Weighted clusters for the spin-1/2 Heisenberg model in a field on a modulated square lattice, J = (1, 0.3, 0.6, 0.6), h = 1.5

Spins 1/2 sit on an infinite square lattice with a periodic pattern of couplings. Its 2D cell has four sites (A1, A2, B1, B2), and B2(−1,0) is B2 shifted by (−1,0) cells. Each cell's eight bonds form four symmetry classes:
class 1, J₁ = 1: A1–A2 (making dimers)
class 2, J₂ = 0.3: B1–B2, B1–B2(−1,0) (making chains)
class 3, J₃ = 0.6: A1–A2(−1,0) (making dimers)
class 4, J₄ = 0.6: A1–B1, A1–B2(−1,−1), A2–B1(0,−1), A2–B2 (making chains)
H = Σ J Sᵢ·Sⱼ − h Σ Sᶻᵢ counts each bond once, with h = 1.5 and ħ = 1. Bound the ground-state energy per site, e.

Bounds are rounded outwards (lower ones down, upper ones up), and the levels in the term-by-term sum down; a tiny safety margin can shift even round values. Unless stated otherwise, gaps and percentages come from the printed numbers.

Let c₁, c₂, c₃, c₄ be the means of ⟨S·S⟩ over each class and m(A), m(B) those of ⟨Sᶻ⟩ over each letter's sites. Then e = 0.25 c₁ + 0.15 c₂ + 0.15 c₃ + 0.6 c₄ − 0.75 m(A) − 0.75 m(B). Let each bond take the field (15/28)|J| from an A site and (5/6)|J| from a B site. One bond splits by its total Sᶻ, with levels −0.75, 0.25, −2/7, 11/14 in class 1; −0.225, 0.075, −0.175, 0.325 in class 2; −0.45, 0.15, −6/35, 33/70 in class 3; −0.15 ± √(0.3² + (5/56)²), −73/280, 157/280 in class 4. Term by term, e ≥ −(1/4) × 0.75 − (1/2) × 0.225 − (1/4) × 0.45 − 0.4631 = −0.8756.

Any state bounds e from above. These repeat a unit along the given cell vectors, perhaps with commuting or disjoint gates on top, so that interval arithmetic can evaluate them on the infinite lattice.
optimized unit | repeated by | e ≤
eight unentangled spins | (1,2) (1,0) | −0.5449
eight spins with 16 commuting gates exp(−iθSᶻSᶻ), one a bond, in local axes | (1,2) (1,0) | −0.5831
one 16-site cluster | (2,0) (1,2) | −0.5838
one 16-site cluster joined by three 4-site gates | (2,0) (1,2) | −0.5935

For Anderson's cluster bound, spread one cell's total couplings, 1 for c₁, 0.6 for c₂, 0.6 for c₃, 2.4 for c₄, −3 for m(A) and −3 for m(B), over the matching terms in a cluster, to make an operator W. Averaged over its symmetry copies, ⟨W⟩ = 4e in the ground state, so e ≥ λ/4 for its lowest eigenvalue λ. The weights can be tuned, and other terms added with weights that cancel over equivalent places, since neither changes that average. These are five of 38 clusters tried with tuned weights, each the best trade-off of bound and simplicity in its size range, except IV, picked as a weaker contrast:
I, A1 with its four neighbours and two further sites: A1, A2(−1,0), A2, B1, B2(−1,−1), B2, B1(0,−1)
II, A1 with its four neighbours and four further sites: A1, A2(−1,0), A2, A1(−1,0), A1(1,0), B1, B2(−1,−1), B2, B1(0,−1)
III, A1 with its four neighbours and six further sites: A1, A2(−1,0), A2, A1(−1,0), A1(1,0), B1, B2(−1,−1), B2, B1(0,−1), A2(0,1), A2(−1,−1)
IV, a class-1 bond with its six neighbours and four further sites: A1, A2, A1(1,0), A2(−1,0), B1, B2, B1(0,−1), B2(−1,−1), B1(1,0), B2(−1,0), B2(0,−1), B1(−1,−1)
V, A1 with its four neighbours and nine further sites: A1, A2(−1,0), A2, A1(−1,0), B1, B2(−1,−1), B2(−1,0), B1(−1,−1), B2, B1(0,−1), A2(0,1), A2(−1,−1), A1(0,1), A1(−1,−1)

The table has certified lower bounds on e, with the number of free weights in brackets. The gap is from a row's best bound to the best trial state's energy, relative to that energy's magnitude, 0.5935.
cluster | sites | bonds by class | equal weights | tuned weights | added pair terms | added three-site terms | gap | seconds
I | 7 | 1+2+1+4 | −0.7044 | −0.6285 (4) | −0.6260 (10) | −0.6260 (32) | 5.5% | 0.6
II | 9 | 2+2+2+4 | −0.7199 | −0.6222 (8) | −0.6208 (26) | −0.6201 (98) | 4.5% | 2
III | 11 | 2+2+2+6 | −0.6915 | −0.6155 (10) | −0.6118 (34) | −0.6110 (112) | 2.9% | 16
IV | 12 | 1+6+2+8 | −0.6565 | −0.6204 (4) | −0.6157 (12) | −0.6155 (35) | 3.7% | 2
V | 14 | 4+4+1+10 | −0.6644 | −0.6117 (14) | −0.6072 (66) | not run | 2.3% | 30
On V, tuned weights close 74% of the gap from −0.6644 and added pair terms 6.3%. The 11 sites of III beat the 12 of IV by 0.0045.

Number the sites of III from 1 to 11. Each row's terms share its weight evenly.
for | terms | equal weight | mean in a ground state of that W | tuned weight
c₁ | 1–3 | 0.5 | −0.372 | 0.9
c₁ | 2–4 | 0.5 | −0.672 | 0.1
c₂ | 6–8, 7–9 | 0.6 | −0.023 | 0.6
c₃ | 1–2 | 0.3 | −0.193 | 0.38
c₃ | 3–5 | 0.3 | −0.288 | 0.22
c₄ | 1–6, 1–7 | 0.8 | −0.284 | 1.25
c₄ | 3–8, 3–9 | 0.8 | −0.338 | 0.68
c₄ | 6–10, 7–11 | 0.8 | −0.120 | 0.47
m(A) | 1 | −3/7 | 0.131 | −1.41
m(A) | 2 | −3/7 | −0.031 | −0.2
m(A) | 3 | −3/7 | −0.211 | −0.97
m(A) | 4 | −3/7 | 0.094 | −0.06
m(A) | 5 | −3/7 | 0.458 | −0.07
m(A) | 10, 11 | −6/7 | 0.377 | −0.29
m(B) | 6, 7 | −1.5 | 0.233 | −2.01
m(B) | 8, 9 | −1.5 | 0.420 | −0.99
Equal weights let m(A) be −0.211 on site 3 but 0.458 on the equivalent site 5. Tuning gives these two terms the weights −0.97 and −0.070, and both means become 0.139 in a mixture of the tuned W's lowest states. For total Sᶻ = 1/2, 3/2, 5/2, 7/2, 9/2, W's lowest levels are −2.3785, −2.4395, −2.4619, −2.4570, −2.4105, and no other sector goes below the least of them. With these rounded weights, interval Cholesky factorization proves W ≥ −2.4620, so e ≥ −0.6155.

That optimum still tells apart operators that the lattice makes equivalent. Added terms equalize the sets (a), (b) and (c) in turn, each the best of up to four tried, using five of the 24 further free weights.
set | added terms | mean just before its turn | weight
(a) | SˣSˣ + SʸSʸ on 2–6, 2–7 | 0.137 | −0.326
(a) | SˣSˣ + SʸSʸ on 5–8, 5–9 | 0.165 | 0.258
(a) | SˣSˣ + SʸSʸ on 8–10, 9–11 | 0.162 | 0.068
(b) | SˣSˣ + SʸSʸ on 2–10, 2–11 | −0.205 | −0.196
(b) | SˣSˣ + SʸSʸ on 3–10, 3–11 | −0.168 | 0.196
(c) | Sᶻ₂Sᶻ₆, Sᶻ₂Sᶻ₇ | 0.039 | −0.21
(c) | Sᶻ₅Sᶻ₈, Sᶻ₅Sᶻ₉ | 0.051 | 0.28
(c) | Sᶻ₈Sᶻ₁₀, Sᶻ₉Sᶻ₁₁ | 0.040 | −0.07
The 16 earlier weights are now 0.95, 0.05, 0.6, 0.3, 0.3, 1.175, 0.657, 0.568, −1.357, −0.064, −1.055, −0.034, −0.186, −0.304, −2.201, −0.799. With this rounding, W ≥ −2.4520, so e ≥ −0.6130, a gain of 0.0025. With unrounded weights, the three steps bring 40%, 35% and 25% of the gain. The table's −0.6118 comes from a separate certificate, with all 34 free weights tuned to seven decimals.

The best lower bound is the table's entry for V with added pair terms, whose certificate isn't printed. So −0.6072 ≤ e ≤ −0.5935, which is 0.0486 to 0.0623 below the unentangled state's −0.5449. Diagonalizing 16 sites with periods (2,0) (1,2) gives an uncertified −0.6044.
uncertified mean | optimum of cluster V | best trial state | difference × coefficient in e
c₁ | −0.4043 | −0.3767 | 0.0069
c₂ | 0.0616 | 0.0748 | 0.0020
c₃ | −0.2711 | −0.2288 | 0.0063
c₄ | −0.1281 | −0.1072 | 0.0125
m(A) | 0.1369 | 0.1511 | −0.0107
m(B) | 0.3935 | 0.3982 | −0.0035
The last column adds up to 0.0135, which differs from cluster V's gap of 0.0137 owing to rounding.

Retuning cluster III, without added terms, at other values of h gives these bounds, beside some of its uncertified means:
h | e ≥ | m(A) | m(B)
0 | −0.4299 | 0.00 | 0.00
0.5 | −0.4459 | 0.04 | 0.09
1 | −0.5050 | 0.08 | 0.25
2 | −0.7654 | 0.25 | 0.44
2.5 | −0.9626 | 0.50 | 0.50
3.5 | −1.4626 | 0.50 | 0.50
Used as a trial state at another h, the original ground state has energy e + (−0.5 m(A) − 0.5 m(B))(h − 1.5), which can't be below that row's bound. Since e ≤ −0.5935, h = 2 gives 0.5 m(A) + 0.5 m(B) ≤ (−0.7654 + 0.5935)/(−0.5) ≤ 0.344 and h = 1 gives 0.5 m(A) + 0.5 m(B) ≥ (−0.5050 + 0.5935)/0.5 ≥ 0.177.